A moment hierarchy for spins 5/2 on a 10-site fragment of the simple cubic lattice

All 10 sites have spin s = 5/2. H = Σ J Sᵢ·Sⱼ over 13 bonds:
J = 1 on 1–2, 1–4, 2–3, 2–5, 3–6, 4–5, 4–8, 5–6, 5–7, 5–9, 6–10, 8–9, 9–10
It has 6.0×10⁷ states and 8 site symmetries. Enclose its ground-state energy E₀.

Bounds are rounded outwards (lower ones down, upper ones up). Gaps and percentages come from the printed bounds.

Luttinger–Tisza. As a matrix, J + diag(μ) ⪰ 0 for μ = 2 on {1,3,8,10}, 3 on {2,4,6,9}, 5 on {5} and 1 on {7}. Then H + ½Σ μSᵢ² is a sum of squares, and E₀ ≥ −½Σ μ s(s+1) = −½(4×2×8.75 + 4×3×8.75 + 5×8.75 + 1×8.75) ≥ −113.750. With s² instead, unentangled states have ⟨H⟩ ≥ −81.250.

Or split H into solvable pieces and their symmetry images, and add up the minima. S(A) sums the spins on the sites A:
  S₂·S(1,3,5) ≥ −(5/2)×(15/2 + 1) = −21.25; likewise S₄·S(1,5,8), S₆·S(3,5,10) and S₉·S(5,8,10)
  S₅·S₇ ≥ −(5/2)×(5/2 + 1) = −8.75
So E₀ ≥ −4×21.25 − 8.75 = −93.75. Luttinger–Tisza's optimum would make S₂·S(1,3,5) ≈ −26.2, below its minimum.

From above, couple spins of sizes a and b to c (a ⊗ b → c), step by step. In a coupled state Sᵢ acts as gᵢS(A) (projection theorem), with g = 1 at first. Joining A to B adds the energy K times the product S(A)·S(B), where K = Σ J gᵢgⱼ over the bonds between them:
  Align S(1,3,5,8) to 10: g = 1/4.
  Align S(2,4) to 5: g = 1/2.
  Align S(6,7,9) to 15/2: g = 1/3.
  S(1,3,5,8) with S(2,4), 10 ⊗ 5 → 5: product (30 − 110 − 30)/2 = −55, K = 6×1×(1/4)×(1/2) = 0.75, energy −41.25; g scales by (110 − 55)/30 = 11/6 and −5/6.
  S(1…5,8) with S₁₀, 5 ⊗ 5/2 → 15/2: product (63.75 − 30 − 8.75)/2 = 12.5, K = 0, energy 0; g scales by (30 + 12.5)/63.75 = 2/3 and 1/3.
  S(1…5,8,10) with S(6,7,9), 15/2 ⊗ 15/2 → 0: product (0 − 63.75 − 63.75)/2 = −63.75, K = 5×1×(11/36)×(1/3) + 2×1×(1/3)×(1/3) = 79/108, energy −6715/144.
So E₀ ≤ −41.25 − 6715/144 < −87.881, with S = 0.

Matrix-product states of spin 0 keeping 10, 30 and 100 multiplets (1 s) certify E₀ ≤ −89.964, −90.152 and −90.1538. From below, minimize ⟨H⟩ over moments that obey ⟨O†O⟩ ≥ 0 for O in a growing span of operators, and two commutator conditions that any ground state meets. Quadratics are Sᵢ·Sⱼ, Sᵢ×Sⱼ and the symmetric traceless tensors SᵢᵃSⱼᵇ (also with i = j). Gaps are relative to the best trial energy, −90.1538:
  the identity and the 10 spins, which is Luttinger–Tisza with the best μ (11 moments, <0.1 s): E₀ ≥ −113.750, gap 26%
  + quadratics on the 13 bonds (66 moments, <0.1 s): E₀ ≥ −90.745, gap 0.66%
  + quadratics on 31 pairs within distance 2 (157 moments, 0.1 s): E₀ ≥ −90.268, gap 0.13%
  + quadratics on all 45 pairs (177 moments, 0.2 s): E₀ ≥ −90.252, gap 0.11%
  + ⟨[H, Sᵢ·Sⱼ×Sₖ]⟩ = 0 (177 moments, 0.1 s): E₀ ≥ −90.245, gap 0.10%
  + ⟨[O†, [H, O]]⟩ ≥ 0 (177 moments, 0.6 s): E₀ ≥ −90.221, gap 0.075%
  + Sᵢ(Sⱼ·Sₖ) and Sᵢ·Sⱼ×Sₖ on connected sites (630 moments, 1 s): E₀ ≥ −90.1561, gap 0.0026%
So −9.01561 ≤ E₀/10 ≤ −9.01538. Entanglement gains at least −81.25 + 90.1538 = 8.9038, and the enclosure's width, 0.0023, is 0.026% of that.

The quadratics gain 23.498 in reaching −90.252. That bound falls to −91.932 (7% of the gain lost) without Sᵢ·Sⱼ, falls to −106.263 (68% of the gain lost) without Sᵢ×Sⱼ and barely changes without the tensors.

Uncertified mean ⟨Sᵢ·Sⱼ⟩ in the last relaxation (trial state in brackets), for 39 of the 45 pairs:
  distance 1: −7.13 (−7.13) on 8 pairs like 1–2, −6.52 (−6.52) on 4 pairs like 2–5, −7.06 (−7.06) on 5–7
  distance 2: 5.98 (5.98) on 4 pairs like 1–3, 6.10 (6.10) on 4 pairs like 1–5, 5.98 (5.98) on 4 pairs like 2–4, 6.10 (6.10) on 4 pairs like 2–7
  distance 3: −5.88 (−5.88) on 8 pairs like 1–6
  distance 4: 5.72 (5.72) on 2 pairs like 1–10
The pieces' gap of 4.0% arises as the trial state's unrounded correlations give S₂·S(1,3,5) ≈ −20.77 against −21.25 and S₅·S₇ ≈ −7.1 against −8.75.

With ⟨H⟩ at most the trial energy, quadratics and commutators certify that in any ground state ⟨Sᵢ·Sⱼ⟩, averaged over the 4 pairs like 2–5, is in [−6.54, −6.47], below the unentangled limit −6.25. Likewise S(S+1) ≤ 0.5, so the total spin is 0. As no loop is frustrated, Lieb–Mattis agrees.